Sums of squares for a spin-½ chain with YXY, XZ, ZX and Z terms

Each site n ∈ ℤ has a spin ½, with Pauli matrices Xₙ, Yₙ, Zₙ, and

H = Σₙ [YₙXₙ₊₁Yₙ₊₂ + 0.5 (XₙZₙ₊₁ + ZₙXₙ₊₁) + 0.25 Zₙ].

Bound the ground-state energy per site, e, by writing H as a constant plus squares.

Bounds are rounded outwards (lower ones down, upper ones up), but values after ≈ are rounded to the nearest. Gaps come from the printed numbers.

Term by term, e ≥ −2.25. Anticommuting terms do better, with a term shared among its translates where that helps: (Y₁X₂Y₃ + 0.5Z₁X₂ + 0.25Z₂)² = 1.3125 and (0.25X₁Z₂ + 0.25X₂Z₃)² = 0.125, so e ≥ −√1.3125 − √0.125 ≥ −1.500.

A square A†A has a nonnegative mean, and a Pauli string's lies in [−1, 1]. Write ≃ for equality once summed over translates.
A = 3 + Z₂ + 2X₂Z₃ + 2Y₁X₂Y₃ has A†A = 18 + 6Z₂ + 12X₂Z₃ + 12Y₁X₂Y₃ ≃ 18 + 6Z₁ + 12X₁Z₂ + 12Y₁X₂Y₃.
B = 5 + 2Z₁X₂ + 2Z₂X₃ + 4Y₂X₃Y₄ has B†B = 49 + 20Z₁X₂ + 20Z₂X₃ + 40Y₂X₃Y₄ ≃ 49 + 40Z₁X₂ + 40Y₁X₂Y₃.
The summand of H is then ≃ (1/24) A†A + (1/80) B†B − 109/80, so e ≥ −109/80 ≈ −1.3625.

A better choice:
C = 10 − X₃ + 2Z₃ + 2X₂Z₃ − Y₂Y₃ + 3X₃Z₄ + 2Z₃X₄ + 7Y₁X₂Y₃ has C†C = 172 + 8X₂ − 20X₃ + 40Z₃ + 8X₄ − 6Z₄ + 40X₂Z₃ − 20Y₂Y₃ − 4Z₂X₃ + 60X₃Z₄ + 12Y₃Y₄ + 40Z₃X₄ + 8X₂X₄ + 140Y₁X₂Y₃ ≃ 172 − 4X₁ + 34Z₁ + 100X₁Z₂ − 8Y₁Y₂ + 36Z₁X₂ + 8X₁X₃ + 140Y₁X₂Y₃.
D = 9 − X₃ + 2Z₃ + 2X₂Z₃ + 2Z₂X₃ + 3Z₃X₄ − X₁X₃ + 7Y₃X₄Y₅ has D†D = 153 + 2X₁ + 8X₂ − 4Z₂ − 18X₃ + 36Z₃ + 12X₄ − 4X₁Z₂ + 36X₂Z₃ + 8Y₂Y₃ + 36Z₂X₃ + 54Z₃X₄ − 18X₁X₃ + 12X₂X₄ + 126Y₃X₄Y₅ ≃ 153 + 4X₁ + 32Z₁ + 32X₁Z₂ + 8Y₁Y₂ + 90Z₁X₂ − 6X₁X₃ + 126Y₁X₂Y₃.
The summand of H is then ≃ (1/266) C†C + (1/266) D†D − 325/266 + (1/532) Z₁ + (1/266) X₁Z₂ + (1/38) Z₁X₂ − (1/133) X₁X₃, so e ≥ −325/266 − 1/532 − 1/266 − 1/38 − 1/133 = −671/532 ≈ −1.2613.

Matrix-product states of bond dimension χ give e ≤ −0.944 (χ = 2), −1.088 (χ = 4), −1.106 (χ = 8), −1.110 (χ = 16) and −1.111 (χ = 32). From its unrounded means, the best has ⟨C†C⟩ = 17.425 and ⟨D†D⟩ = 14.3. With their weights these contribute 0.066 + 0.054 = 0.120 to its excess of about 0.150 over −671/532, and the leftover strings the rest. The best product state found has −0.716, which puts the correlation energy at about 0.395. Gaps to −1.111 below are fractions of that.

A semidefinite program finds the best squares built from all strings, of limited length, in a window of sites, with leftover terms of H bounded by their size:

most factors | most sites spanned | window | strings | e ≥ | gap | time
1 | 1 | 4 | 13 | −2.024 | 231% | 0.02 s
1 | 1 | 12 | 37 | −2.024 | 231% | 0.04 s
2 | 2 | 4 | 40 | −1.253 | 36% | 0.04 s
2 | 2 | 10 | 112 | −1.208 | 25% | 0.4 s
2 | 3 | 6 | 100 | −1.183 | 18% | 0.2 s
3 | 3 | 4 | 112 | −1.250 | 35% | 0.2 s
3 | 3 | 6 | 208 | −1.158 | 12% | 3 s
2 | 3 | 10 | 184 | −1.169 | 15% | 3 s

So −1.158 ≤ e ≤ −1.111. The lower bound comes from the row (3, 3, 6), by a separate certificate that is not printed. The row (2, 3, 6) falls from −1.183 to −1.195 when the squares may not use Yₙ anywhere, −1.190 without YₙXₙ₊₁, −1.190 without XₙYₙ₊₁, −1.188 without XₙXₙ₊₁, −1.187 without ZₙYₙ₊₁, −1.187 without YₙZₙ₊₁, −1.187 without YₙZₙ₊₂ and −1.187 without YₙYₙ₊₁. Other strings, which it uses no more than these, were not tested.

uncertified mean | best row's optimum | trial state
YₙXₙ₊₁Yₙ₊₂ | −0.747 | −0.819
XₙZₙ₊₁ | −0.346 | −0.248
ZₙXₙ₊₁ | −0.346 | −0.248
Zₙ | −0.259 | −0.179
Xₙ | 0.191 | 0.116
YₙYₙ₊₁ | 0.152 | 0.110
XₙXₙ₊₂ | 0.311 | 0.154